Boundary terms in a cluster bound for the t–J model on the two-leg ladder with flux π at n = 1/3

Spin-½ electrons move on an infinite one-dimensional lattice with sites A and B in each cell, and the operators c are projected so that no site is doubly occupied. Each cell's bonds, with the far end's cell offset in brackets, are of two types:
  α: A–A(1), with t = 1, J = 0.3; B–B(1), with t = −1, J = 0.3
  β (rungs): A–B, with t = 0.5, J = 0.07
Each site has three bonds.

  H = Σ_bonds [−t T_ij + J(S_i·S_j − (1/4) n_i n_j)],

with T_ij = Σ_σ (c†_iσ c_jσ + h.c.), n_i = n_i↑ + n_i↓ and S_i the spin at i. There are n = 1/3 electrons per site, or 2/3 per cell, and e is the ground-state energy per site.

Take the cluster A0 B0 A1 B1 A2, with sites numbered 1 to 5 in that order. Sites are named by position, so B1 is site B of cell 1. Which equalities between the means of equivalent operators raise its lower bound on e most, starting from equal weights?

Bounds are rounded outwards (lower ones down, upper ones up), and a tiny safety margin can shift even round values. Gaps and percentages come from the printed numbers.

Averaging a ground state over the lattice's symmetries keeps its energy and gives equivalent terms equal means. All sites are equivalent. Symmetries may change signs of c, so within a type a hopping on a bond of opposite t counts with a minus sign. So if a cluster operator h has the same total coefficient, for each type of term, as one cell of H − μ Σ n_i, then 2e − (2/3)μ = ⟨h⟩, which is at least the lowest level λ of h over all sectors of particle number and Sᶻ. Each bound has its own best μ, and a cluster's means refer to a mixture of the lowest states of h with the right density. The cluster has the bonds α 13 24 35, β 12 34. Equal weights give
  h = −(2/3)(T_13 + T_35) + (2/3) T_24 − 0.25(T_12 + T_34) + 0.2(S_1·S_3 + S_2·S_4 + S_3·S_5) − 0.05(n_1 n_3 + n_2 n_4 + n_3 n_5) + 0.035(S_1·S_2 + S_3·S_4) − (7/800)(n_1 n_2 + n_3 n_4) − μ[0.4(n_1 + n_2 + n_3 + n_4 + n_5)],
and e ≥ −0.7251 at μ ≈ −1.78. The largest sector has 30 states. Some of the means that should agree are (uncertified)
  T_13 0.683, −T_24 0.624, T_35 0.683;
  n_1 n_3 0.021, n_2 n_4 0.011, n_3 n_5 0.000;
  T_12 0.234, T_34 0.256;
  S_1·S_2 0.019, S_3·S_4 0.037;
  n_1 n_2 0.078, n_3 n_4 0.146;
  n_1 0.275, n_2 0.333, n_3 0.500, n_4 0.325, n_5 0.234.

Upper bounds come from trial states. Uncorrelated sites, filled at random, have energy about −0.0093. A Fermi sea with one fixed spin direction on each site (a net spin of 0.17 per site) gives e ≤ −0.5768. Matrix-product states of bond dimension 16, 40 and 100 give e ≤ −0.5740, −0.5787 and −0.5808. A gap is the distance from a lower bound to −0.5808, relative to the energy −0.0093 + 0.5808 = 0.5715 gained over the uncorrelated sites.

If operators F and G are equivalent in the lattice, a multiple of F − G may be added to h, and the best one forces ⟨F⟩ = ⟨G⟩. The sign changes can also make a mean vanish. Such operators are left out here, although forcing them to zero may gain more than any of these relations. For the five types of operator whose means disagree most, among simple ones on up to three orbitals, imposing just the most violated relation gives
  n_3 − n_5, with mean 0.266: e ≥ −0.7060;
  n_1 T_24 − n_3 T_24, with mean 0.146: e ≥ −0.7162;
  n_3 T_12 − n_5 T_34, with mean 0.117: e ≥ −0.7172;
  n_3 T_45 − n_3 T_14, with mean 0.110: e ≥ −0.7192;
  n_1 T_45 − n_5 T_14, with mean 0.109: e ≥ −0.7195.
Each step below makes such trials and keeps the best, reoptimizing all coefficients. An arrow is a translation, and ~ another symmetry.
step | F | G | their sites | ⟨F⟩, ⟨G⟩ before | both after | lower bound | its rise as a share of the starting gap
1 | n_3 | n_5 | A1 → A2 | 0.500, 0.234 | 0.388 | −0.7060 | 13%
2 | T_35 | T_13 | A1 A2 → A0 A1 | 0.776, 0.552 | 0.652 | −0.6938 | 8.5%
3 | n_1 T_45 | n_5 T_14 | A0 B1 A2 ~ A2 A0 B1 | 0.090, −0.082 | 0.000 | −0.6889 | 3.4%
4 | n_4 T_25 | n_3 T_25 | B1 B0 A2 ~ A1 B0 A2 | 0.069, 0.034 | 0.052 | −0.6878 | 0.8%
5 | T_13 | −T_24 | A0 A1 ~ B0 B1 | 0.648, 0.642 | 0.646 | −0.6875 | 0.2%
6 | n_3 T_12 | n_5 T_34 | A1 A0 B0 → A2 A1 B1 | 0.054, 0.050 | 0.052 | −0.6875 | 0%
7 | n_2 | n_4 | B0 → B1 | 0.337, 0.332 | 0.335 | −0.6875 | 0%

Steps 3, 4 and 6 bring in operators that h did not contain. Rounded to three decimals, the final certificate, at μ = −2.04, adds to h
  0.427(n_3 − n_5) + 0.255(T_35 − T_13) + 0.078(n_1 T_45 − n_5 T_14) + 0.116(n_4 T_25 − n_3 T_25) + 0.126(T_13 + T_24) + 0.019(n_3 T_12 − n_5 T_34) + 0.004(n_2 − n_4).
With 0, 1, 2, … electrons the lowest levels are about 0.000, −0.015, −0.015, 0.39, 1.79, 3.56. The proved minimum gives e ≥ [−0.0151 − 2.04 × 2/3]/2 ≥ −0.6876. A separate certificate, not shown, has less rounded coefficients, and its own minimum over all particle numbers gives −0.6875.

Optimizing the weights of H's terms imposes 13 relations and gives −0.6872. Whole families, with S_ij = ½ c†_i σ c_j + h.c. (σ being the Pauli matrices), add next to nothing to that. The trials were of n_i n_j, S_i·S_j, n_k T_ij, S_k·S_ij, n_k n_i n_j and n_k S_i·S_j, alone and in combination.

The gap 0.1064 of the best bound splits among the terms of H by the difference of their uncertified means (each T as on the first bond of its type):
term | coefficient per site | mean in the bound | in the best trial state | part of the gap
T_ij on α bonds | −1 | 0.6468 | 0.5287 | 0.1181
S_i·S_j on α bonds | 0.3 | 0.0016 | −0.0147 | −0.0049
n_i n_j on α bonds | −0.075 | 0.0065 | 0.0428 | −0.0027
T_ij on β bonds | −0.25 | 0.1617 | 0.1758 | −0.0035
S_i·S_j on β bonds | 0.035 | 0.0261 | 0.0093 | −0.0006
n_i n_j on β bonds | −7/800 | 0.1046 | 0.1028 | 0.00002

Result: −0.6872 ≤ e ≤ −0.5808, a gap of 19%. The lower bound comes from optimizing the weights of H's terms, by a separate certificate that is not shown.